Masses 1, 4, 5 and 5 with charges 3, 1, 3 and 3 in a 3D trap, at coupling 0.2

In the 3D continuum (ħ = 1), with no exchange symmetry imposed,
H = p₁²/2 + p₂²/8 + p₃²/10 + p₄²/10 + 3r₁²/2 + r₂²/2 + 3r₃²/2 + 3r₄²/2 + 0.6/r₁₂ + 1.8/r₁₃ + 1.8/r₁₄ + 0.6/r₂₃ + 0.6/r₂₄ + 1.8/r₃₄.
Bound the lowest energy E.

Final and intermediate bounds are rounded outwards (lower ones down, upper ones up), with their coefficients rounded in the safe direction. Gaps come from the printed bounds.

1. No repulsion. Dropping the positive repulsion leaves independent oscillators, so E ≥ (3/2)(√3 + 1/2 + √15/5 + √15/5) ≥ 5.671.

2. Tangents. By convexity in r², g/r ≥ 3g/(2d) − gr²/(2d³):
d = 1.6: 0.6/r₁₂ ≥ 0.5625 − 0.147r₁₂²/2
d = 1.5: 1.8/r₁₃ ≥ 1.8 − 0.534r₁₃²/2
d = 1.5: 1.8/r₁₄ ≥ 1.8 − 0.534r₁₄²/2
d = 1.4: 0.6/r₂₃ ≥ 0.6428 − 0.219r₂₃²/2
d = 1.4: 0.6/r₂₄ ≥ 0.6428 − 0.219r₂₄²/2
d = 1.3: 1.8/r₃₄ ≥ 2.0769 − 0.820r₃₄²/2
The potential is then at least 7.525 + Σ Kᵢⱼrᵢ·rⱼ/2, with K = [1.785, 0.147, 0.534, 0.534; 0.147, 0.415, 0.219, 0.219; 0.534, 0.219, 1.427, 0.82; 0.534, 0.219, 0.82, 1.427].

3. A sum of squares. For symmetric B and the mass matrix M, Σ ‖(∇ⱼ + (Br)ⱼ)ψ‖²/(2mⱼ) ≥ 0 says that the kinetic energy plus r·BM⁻¹Br/2 is at least (3/2)Σ Bᵢᵢ/mᵢ. B = [1.32, 0.08, 0.27, 0.27; 0.08, 1.23, 0.21, 0.21; 0.27, 0.21, 2.47, 0.74; 0.27, 0.21, 0.74, 2.47] leaves
K − BM⁻¹B = [0.01184, −0.00588, 0.00006, 0.00006; −0.00588, 0.012735, −0.001995, −0.001995; 0.00006, −0.001995, 0.013375, 0.004955; 0.00006, −0.001995, 0.004955, 0.013375],
which is diagonally dominant, hence nonnegative. Dropping it, E ≥ 7.525 + (3/2)(1.32 + 1.23/4 + 2.47/5 + 2.47/5) ≥ 11.448.

4. A Gaussian trial state. In exp(−r·Cr/20), ⟨pᵢ²⟩ = 0.15Cᵢᵢ, and each Cartesian component has the covariance 5C⁻¹. A component of rᵢⱼ has the variance σ² = 5(C⁻¹ᵢᵢ + C⁻¹ⱼⱼ − 2C⁻¹ᵢⱼ), and ⟨1/rᵢⱼ⟩ = √(2/π)/σ. Take C = [12, 1, 4, 4; 1, 11, 2, 2; 4, 2, 22, 8; 4, 2, 8, 22], whose leading minors are 12, 131, 2674, 49196, with C⁻¹ = [4508, −196, −588, −588; −196, 4592, −280, −280; −588, −280, 2674, −840; −588, −280, −840, 2674]/49196.
Kinetic energy: 0.075(12 + 11/4 + 22/5 + 22/5) ≤ 1.7663
Trap: (15/2)(3·4508 + 4592 + 3·2674 + 3·2674)/49196 ≤ 5.2078
Repulsion: √(19678.4/π)·(0.6/√9492 + 1.8/√8358 + 1.8/√8358 + 0.6/√7826 + 0.6/√7826 + 1.8/√7028) ≤ 6.3769
So E ≤ 1.7663 + 5.2078 + 6.3769 = 13.351.

Result: 11.448 ≤ E ≤ 13.351. The gap is 24.8% of the trial energy's rise above step 1, 7.68.

Second case. With no exchange symmetry imposed,
H = p₁²/2 + p₂²/8 + p₃²/10 + p₄²/10 + 3r₁²/2 + r₂²/2 + 3r₃²/2 + 3r₄²/2 + 1.5/r₁₂ + 4.5/r₁₃ + 4.5/r₁₄ + 1.5/r₂₃ + 1.5/r₂₄ + 4.5/r₃₄.

1. No repulsion. Dropping the positive repulsion leaves independent oscillators, so E ≥ (3/2)(√3 + 1/2 + √15/5 + √15/5) ≥ 5.67.

2. Tangents. By convexity in r², g/r ≥ 3g/(2d) − gr²/(2d³):
d = 2: 1.5/r₁₂ ≥ 1.125 − 0.188r₁₂²/2
d = 1.8: 4.5/r₁₃ ≥ 3.75 − 0.772r₁₃²/2
d = 1.8: 4.5/r₁₄ ≥ 3.75 − 0.772r₁₄²/2
d = 2: 1.5/r₂₃ ≥ 1.125 − 0.188r₂₃²/2
d = 1.8: 1.5/r₂₄ ≥ 1.25 − 0.258r₂₄²/2
d = 1.7: 4.5/r₃₄ ≥ 3.970 − 0.916r₃₄²/2
The potential is then at least 14.97 + Σ Kᵢⱼrᵢ·rⱼ/2, with K = [1.268, 0.188, 0.772, 0.772; 0.188, 0.366, 0.188, 0.258; 0.772, 0.188, 1.124, 0.916; 0.772, 0.258, 0.916, 1.054].

3. A sum of squares. B = [1.08, 0.11, 0.47, 0.47; 0.11, 1.13, 0.13, 0.29; 0.47, 0.13, 1.88, 0.94; 0.47, 0.29, 0.94, 1.76] leaves
K − BM⁻¹B = [0.010215, −0.001355, −0.004255, 0.002625; −0.001355, 0.014475, −0.003825, −0.002145; −0.004255, −0.003825, 0.015275, 0.001355; 0.002625, −0.002145, 0.001355, 0.015835],
which is diagonally dominant, hence nonnegative. Dropping it, E ≥ 14.97 + (3/2)(1.08 + 1.13/4 + 1.88/5 + 1.76/5) ≥ 18.10.

4. A Gaussian trial state. Take C = [10, 2, 5, 5; 2, 8, 3, 3; 5, 3, 17, 9; 5, 3, 9, 17], whose leading minors are 10, 76, 1062, 12128, with C⁻¹ = [1520, −176, −272, −272; −176, 1680, −160, −160; −272, −160, 1062, −454; −272, −160, −454, 1062]/12128.
Kinetic energy: 0.075(10 + 8/4 + 17/5 + 17/5) = 1.41
Trap: (15/2)(3·1520 + 1680 + 3·1062 + 3·1062)/12128 ≤ 7.800
Repulsion: √(4851.2/π)·(1.5/√3552 + 4.5/√3126 + 4.5/√3126 + 1.5/√3062 + 1.5/√3062 + 4.5/√3032) ≤ 12.657
So E ≤ 1.41 + 7.800 + 12.657 ≤ 21.87.

Result: 18.10 ≤ E ≤ 21.87. The gap is 23.3% of the trial energy's rise above step 1, 16.2.

Third case. With no exchange symmetry imposed,
H = p₁²/2 + p₂²/8 + p₃²/10 + p₄²/10 + 3r₁²/2 + r₂²/2 + 3r₃²/2 + 3r₄²/2 + 3/r₁₂ + 9/r₁₃ + 9/r₁₄ + 3/r₂₃ + 3/r₂₄ + 9/r₃₄.

1. No repulsion. As in the last case.

2. Tangents. By convexity in r², g/r ≥ 3g/(2d) − gr²/(2d³):
d = 2.3: 3/r₁₂ ≥ 1.956 − 0.247r₁₂²/2
d = 2.2: 9/r₁₃ ≥ 6.136 − 0.846r₁₃²/2
d = 2.2: 9/r₁₄ ≥ 6.136 − 0.846r₁₄²/2
d = 2.2: 3/r₂₃ ≥ 2.045 − 0.282r₂₃²/2
d = 2.2: 3/r₂₄ ≥ 2.045 − 0.282r₂₄²/2
d = 2.2: 9/r₃₄ ≥ 6.136 − 0.846r₃₄²/2
The potential is then at least 24.454 + Σ Kᵢⱼrᵢ·rⱼ/2, with K = [1.061, 0.247, 0.846, 0.846; 0.247, 0.189, 0.282, 0.282; 0.846, 0.282, 1.026, 0.846; 0.846, 0.282, 0.846, 1.026].

3. A sum of squares. B = [0.95, 0.16, 0.58, 0.58; 0.16, 0.7, 0.29, 0.29; 0.58, 0.29, 1.66, 0.73; 0.58, 0.29, 0.73, 1.66] leaves
K − BM⁻¹B = [0.01754, −0.00028, 0.00616, 0.00616; −0.00028, 0.00726, −0.00017, −0.00017; 0.00616, −0.00017, 0.010875, 0.003855; 0.00616, −0.00017, 0.003855, 0.010875],
which is diagonally dominant, hence nonnegative. Dropping it, E ≥ 24.454 + (3/2)(0.95 + 0.7/4 + 1.66/5 + 1.66/5) ≥ 27.13.

4. A Gaussian trial state. Take C = [9, 2, 6, 6; 2, 6, 4, 2; 6, 4, 14, 8; 6, 2, 8, 14], whose leading minors are 9, 50, 436, 3648, with C⁻¹ = [640, −48, −160, −176; −48, 756, −216, 36; −160, −216, 496, −184; −176, 36, −184, 436]/3648.
Kinetic energy: 0.075(9 + 6/4 + 14/5 + 14/5) ≤ 1.208
Trap: (15/2)(3·640 + 756 + 3·496 + 3·436)/3648 = 11.25
Repulsion: √(1459.2/π)·(3/√1492 + 9/√1456 + 9/√1428 + 3/√1684 + 3/√1120 + 9/√1300) ≤ 20.778
So E ≤ 1.208 + 11.25 + 20.778 ≤ 33.24.

Result: 27.13 ≤ E ≤ 33.24. The gap is 22.2% of the trial energy's rise above step 1, 27.57.